An expectation value from energy bounds for a quartic potential in three dimensions

(a) A particle in three dimensions has H = −∇² + V with V = r⁴/2 + r²/4 + r/2 (ħ²/2m = 1). E₀ is its lowest energy. Enclose ⟨r⟩₀, the average in the eigenstate of energy E₀.
(b) As in (a), with V = r⁴/2 + r²/2 + r/2.
(c) As in (a), with V = r⁴/2 + r² + r/2.

Bounds are rounded outwards (lower ones down, upper ones up). Gaps and percentages come from the rounded numbers as printed.

(a) The ground state has no node, so work among radial states. Here ∇²ψ = ψ″ + 2ψ′/r, with weight r².

If H + λO ≥ e, then E₀ + λ⟨O⟩₀ ≥ e. With an upper bound on E₀, each sign of λ bounds ⟨O⟩₀ from one side. Here O = r. The state ψ = e^(−a²r²/2) has ⟨rⁿ⁺²⟩/⟨rⁿ⟩ = (n + 3)/(2a²) and ⟨r⟩ = 2/(√π·a), and kinetic energy 3a²/2. So ⟨H⟩ = 3a²/2 + 15/(8a⁴) + 3/(8a²) + 1/(√π·a), which has a minimum near a = 1.21, and a = 5/4 gives E₀ ≤ 75/32 + 96/125 + 6/25 + 4/(5√π) < 3.804. That decimal is used below.

For real W(r), integrating ‖ψ′ + Wψ‖² by parts gives H = A†A + U, with A = d/dr + W and U = V + div W − W², where div W = W′ + 2W/r (it is enough to treat ψ that vanish near r = 0). As A†A ≥ 0, H ≥ inf U, and a number lies under U if the difference can be written with no negative term.

With λ = 3/2, V becomes r⁴/2 + r²/4 + 2r. For W = 81r/50,
  div W = 243/50 and W² = 6561r²/2500
  U = r⁴/2 − 1484r²/625 + 2r + 243/50
  U − 243/50 = r⁴/2 − 1484r²/625 + 2r = r(r − 5/4)²(r/2 + 39/32) + (1/32)r(r − 7/4)² + 3r²/5000 ≥ 0
so H + (3/2)O ≥ 243/50 = 4.86. Hence ⟨O⟩₀ ≥ (243/50 − 3.804)/(3/2) = 88/125 = 0.704.

With λ = −3/2, V becomes r⁴/2 + r²/4 − r. For W = 3r²/8 + 3r/4,
  div W = 3r/2 + 9/4 and W² = 9r⁴/64 + 9r³/16 + 9r²/16
  U = 23r⁴/64 − 9r³/16 − 5r²/16 + r/2 + 9/4
  U − 43/20 = 23r⁴/64 − 9r³/16 − 5r²/16 + r/2 + 1/10 = r(r − 4/3)²(23r/64 + 19/48) + (5/48)(r − 44/45)² + 1/2430 ≥ 0
so H − (3/2)O ≥ 43/20 = 2.15. Hence ⟨O⟩₀ ≤ (43/20 − 3.804)/(−3/2) = 827/750 < 1.103.

So 0.704 ≤ ⟨r⟩₀ ≤ 1.103, a gap of 105% of the observable's standard deviation (0.380). Numerically (uncertified) ⟨r⟩₀ ≈ 0.9441. On the same scale the lower bound misses it by 63%, and the upper by 42%.

(b) The state ψ = e^(−a²r²/2) has ⟨rⁿ⁺²⟩/⟨rⁿ⟩ = (n + 3)/(2a²) and ⟨r⟩ = 2/(√π·a), and kinetic energy 3a²/2. So ⟨H⟩ = 3a²/2 + 15/(8a⁴) + 3/(4a²) + 1/(√π·a), which has a minimum near a = 1.24, and a = 5/4 gives E₀ ≤ 75/32 + 96/125 + 12/25 + 4/(5√π) < 4.044. That decimal is used below.

With λ = 2, V becomes r⁴/2 + r²/2 + 5r/2. For W = 29r/16,
  div W = 87/16 and W² = 841r²/256
  U = r⁴/2 − 713r²/256 + 5r/2 + 87/16
  U − 43/8 = r⁴/2 − 713r²/256 + 5r/2 + 1/16 = r(r − 11/8)²(r/2 + 11/8) + (13/256)(r − 51/52)² + 727/53248 ≥ 0
so H + 2O ≥ 43/8 = 5.375. Hence ⟨O⟩₀ ≥ (43/8 − 4.044)/2 = 1331/2000 > 0.665.

With λ = −2, V becomes r⁴/2 + r²/2 − 3r/2. For W = 9r²/20 + 27r/40,
  div W = 9r/5 + 81/40 and W² = 81r⁴/400 + 243r³/400 + 729r²/1600
  U = 119r⁴/400 − 243r³/400 + 71r²/1600 + 3r/10 + 81/40
  U − 501/250 = (r − 4/3)²(119r²/400 + 223r/1200 + 1499/158400) + (5/3168)(r − 122/75)² ≥ 0
so H − 2O ≥ 501/250 = 2.004. Hence ⟨O⟩₀ ≤ (501/250 − 4.044)/(−2) = 51/50 = 1.02.

So 0.665 ≤ ⟨r⟩₀ ≤ 1.020, a gap of 95% of the observable's standard deviation (0.373). Numerically (uncertified) ⟨r⟩₀ ≈ 0.9227. On the same scale the lower bound misses it by 69%, and the upper by 26%.

(c) The state ψ = e^(−a²r²/2) has ⟨rⁿ⁺²⟩/⟨rⁿ⟩ = (n + 3)/(2a²) and ⟨r⟩ = 2/(√π·a), and kinetic energy 3a²/2. So ⟨H⟩ = 3a²/2 + 15/(8a⁴) + 3/(2a²) + 1/(√π·a), which has a minimum near a = 1.29, and a = 13/10 gives E₀ ≤ 507/200 + 18750/28561 + 150/169 + 10/(13√π) < 4.514. That decimal is used below.

With λ = 2, V becomes r⁴/2 + r² + 5r/2. For W = 9r/5 + 7/200,
  div W = 27/5 + 7/(100r) and W² = 81r²/25 + 63r/500 + 49/40000
  U = r⁴/2 − 56r²/25 + 1187r/500 + 215951/40000 + 7/(100r)
  r(U − 152/25) = r⁵/2 − 56r³/25 + 1187r²/500 − 27249r/40000 + 7/100 = (r − 1/5)²[(r − 11/10)²(r/2 + 503/560) + (45/112)(r − 151/150)²] + 143r/40000 + 32/3125 ≥ 0
so H + 2O ≥ 152/25 = 6.08. Hence ⟨O⟩₀ ≥ (152/25 − 4.514)/2 = 783/1000 = 0.783.

With λ = −2, V becomes r⁴/2 + r² − 3r/2. For W = r²/2 + 18r/25 + 3/50,
  div W = 2r + 54/25 + 3/(25r) and W² = r⁴/4 + 18r³/25 + 723r²/1250 + 54r/625 + 9/2500
  U = r⁴/4 − 18r³/25 + 527r²/1250 + 517r/1250 + 5391/2500 + 3/(25r)
  r(U − 263/100) = r⁵/4 − 18r⁴/25 + 527r³/1250 + 517r²/1250 − 296r/625 + 3/25 = (r − 4/3)²[(1/4)r(r − 1/2)² + (59/300)(r − 7/12)² + 323r/180000 + 1/1728] + r³/12000 + 139r²/270000 ≥ 0
so H − 2O ≥ 263/100 = 2.63. Hence ⟨O⟩₀ ≤ (263/100 − 4.514)/(−2) = 471/500 = 0.942.

So 0.783 ≤ ⟨r⟩₀ ≤ 0.942, a gap of 44% of the observable's standard deviation (0.361). Numerically (uncertified) ⟨r⟩₀ ≈ 0.8851. On the same scale the lower bound misses it by 28%, and the upper by 16%.